Pairing of 23 active nucleons in orbits of a spherical Nilsson potential: quasi-spin bounds

Above a frozen core, the model keeps four levels (0i13/2, 1f7/2, 1f5/2, 2p3/2) at ε = 0, 0.1, 3.4, 3.9 MeV, with room for 7, 4, 3, 2 time-reversed pairs. Of the 23 nucleons, one in 0i13/2 stays unpaired (seniority 1), and its fixed energy 0 is left out. With p_j pairs in level j, and S₊ = Σ S_j₊ creating a pair in any state,
H = 0.2 p₂ + 6.8 p₃ + 7.8 p₄ − G S₊S₋, G = 0.4 MeV.
Bound the lowest energy E in this sector.

Bounds are rounded outwards (lower ones down, upper ones up), and the terms that go into them to the safe side. Gaps come from the printed numbers, unless stated otherwise.

Blocking leaves Ω = 6, 4, 3, 2 places for 11 pairs. The levels are quasi-spins 3, 2, 3/2, 1, with S_j₊S_j₋ = p_j(Ω_j − p_j + 1). The Fermi sea p = (6, 4, 1, 0) gives E ≤ 7.6 − 0.4·(6·1 + 4·1 + 1·3) = 2.4. The total quasi-spin is ≤ 15/2, so its Casimir gives S₊S₋ ≤ 11·5 = 55 and E ≥ 7.6 − 0.4·55 = −14.4. The state φ that attains 55 fills each level to 11/15, and has energy (11/15)·36.8 − 22 ≤ 4.99.

Schur complement. The state φ draws 11 of 15 places without replacement, so its energy variance is (11·4/14)·[260.56/15 − (36.8/15)²] ≤ 35.678. Orthogonal to φ the quasi-spin is ≤ 13/2, so S₊S₋ ≤ 10·4 and H ≥ 7.6 − 0.4·40 = −8.4. With φ's energy rounded down, the lower root of (4.986 − E)(−8.4 − E) = 35.678 gives E ≥ −10.68.

Pair vibrations (RPA). Close the lowest two levels, with ten pairs and energy 0.8. Let b = S_j₋/√Ω_j above and S_j₊/√Ω_j below. Then b†b is at most the number of excitations and [b, b†] ≤ 1, so Bogoliubov's sum of squares for true bosons, if stable, still bounds H from below. Give the bosons the coupling 0.23, and bound the other 0.17 of G by the Casimir. The modes solve
6/z + 4/(z − 0.2) + 3/(6.8 − z) + 2/(7.8 − z) = 1/0.23.
At z = 4.905 the left side is at most 1.2233 + 0.8502 + 1.5832 + 0.6909 < 1/0.23, so this chemical potential is stable, and the roots below that are ≤ 0.117 and 3.407. Their shifts from the closed levels give the zero-point energy, and the extra pair counts at the chemical potential, so E ≥ 0.8 + 4.905 − (0.117 − 0) − (3.407 − 0.2) − 0.17·55 ≥ −6.97.

Barta. No off-diagonal element of H is positive, so E is at least the least local energy Hψ/ψ of any ψ > 0. With the amplitude Π x_j^p_j on each placement of the 11 pairs, Hψ/ψ = Σ 2ε_j p_j − G[11 + (Σ p_j/x_j)(Σ (Ω_j − p_j) x_j)]. For x = 1, 0.981, 0.353, 0.261, the five lowest of the 30 fillings p and the highest are
(6, 0, 3, 2): 36 − 0.4·(11 + 22.162·3.924) ≥ −3.19
(5, 1, 3, 2): 36.2 − 0.4·(11 + 22.181·3.943) ≥ −3.19
(4, 2, 3, 2): 36.4 − 0.4·(11 + 22.201·3.962) ≥ −3.19
(3, 3, 3, 2): 36.6 − 0.4·(11 + 22.22·3.981) ≥ −3.19
(2, 4, 3, 2): 36.8 − 0.4·(11 + 22.239·4) ≥ −3.19
(4, 4, 3, 0): 21.2 − 0.4·(11 + 16.577·2.522) ≥ 0.07
So E ≥ −3.19.

Two-level pieces. Write H as a sum of three pieces, each with one step of the spectrum and a share of G, so that E is at least the sum of their minima. With q pairs above level k, a piece is tridiagonal in q, for two quasi-spins that Perron–Frobenius makes maximal.
k | piece | quasi-spins | q | lowest ≥
1 | 0.2 q − 0.004 S₊S₋ | 3, 9/2 | 5 to 9 | 0.863
2 | 6.6 q − 0.368 S₊S₋ | 5, 5/2 | 1 to 5 | −2.282
3 | 1 q − 0.028 S₊S₋ | 13/2, 1 | 0 to 2 | −0.991
Piece 1 has diagonal (0.876, 1.064, 1.268, 1.488, 1.724) and off-diagonal −0.004·(12, √210, √192, √108). Shifted by −0.863, its pivots are 0.0130, 0.0238, 0.264, 0.613, 0.86 > 0.
Piece 2 has diagonal (1.08, 3.632, 7.656, 13.152, 20.12) and off-diagonal −0.368·(√80, √162, √192, √140). Shifted by 2.282, its pivots are 3.36, 2.69, 1.79, 0.884, 0.95 > 0.
Piece 3 has diagonal (−0.924, −0.176, 0.684) and off-diagonal −0.028·(√66, √80). Shifted by 0.991, its pivots are 0.0670, 0.0427, 0.21 > 0.
Summing all three, E ≥ −2.41.

The projected BCS state (S₁₊ + 0.98 S₂₊ + 0.27 S₃₊ + 0.22 S₄₊)¹¹|blocked⟩/11! has a squared norm of about 0.714, the t¹¹ coefficient of (1 + t)⁶ (1 + 0.9604 t)⁴ (1 + 0.0729 t)³ (1 + 0.0484 t)². It has ⟨p⟩ ≈ 5.54, 3.68, 1.20, 0.588 and, from unrounded values, Σ 2ε_j⟨p_j⟩ ≤ 13.4465 and ⟨S₊S₋⟩ ≥ 37.9543, so E ≤ 13.4465 − 0.4·37.9543 ≤ −1.735. Barta's least and greatest local energies Hψ/ψ for a converged ψ > 0 (30 components, 6 ms) give −1.767 ≤ E ≤ −1.766, with ⟨p⟩ ≈ 5.54, 3.68, 1.21, 0.573. That upper bound is a gain of 4.166 MeV on the sea, of which this projected state misses 0.74%.

The column G = 0.4 gives the gap from each lower bound above to −1.766, as a share of that gain. The other two use their own gains, and retuned, unrounded bounds.
method | G = 0.1 | G = 0.4 | G = 1.6 | time
Casimir | 2375% | 303% | 36% | <1 ms
Schur | 2559% | 214% | 5.1% | <1 ms
bosons | 29% | 125% | 21% | 70 ms
Barta | 141% | 34% | 1.0% | 20 ms
two-level pieces | 104% | 15% | 0.37% | 30 ms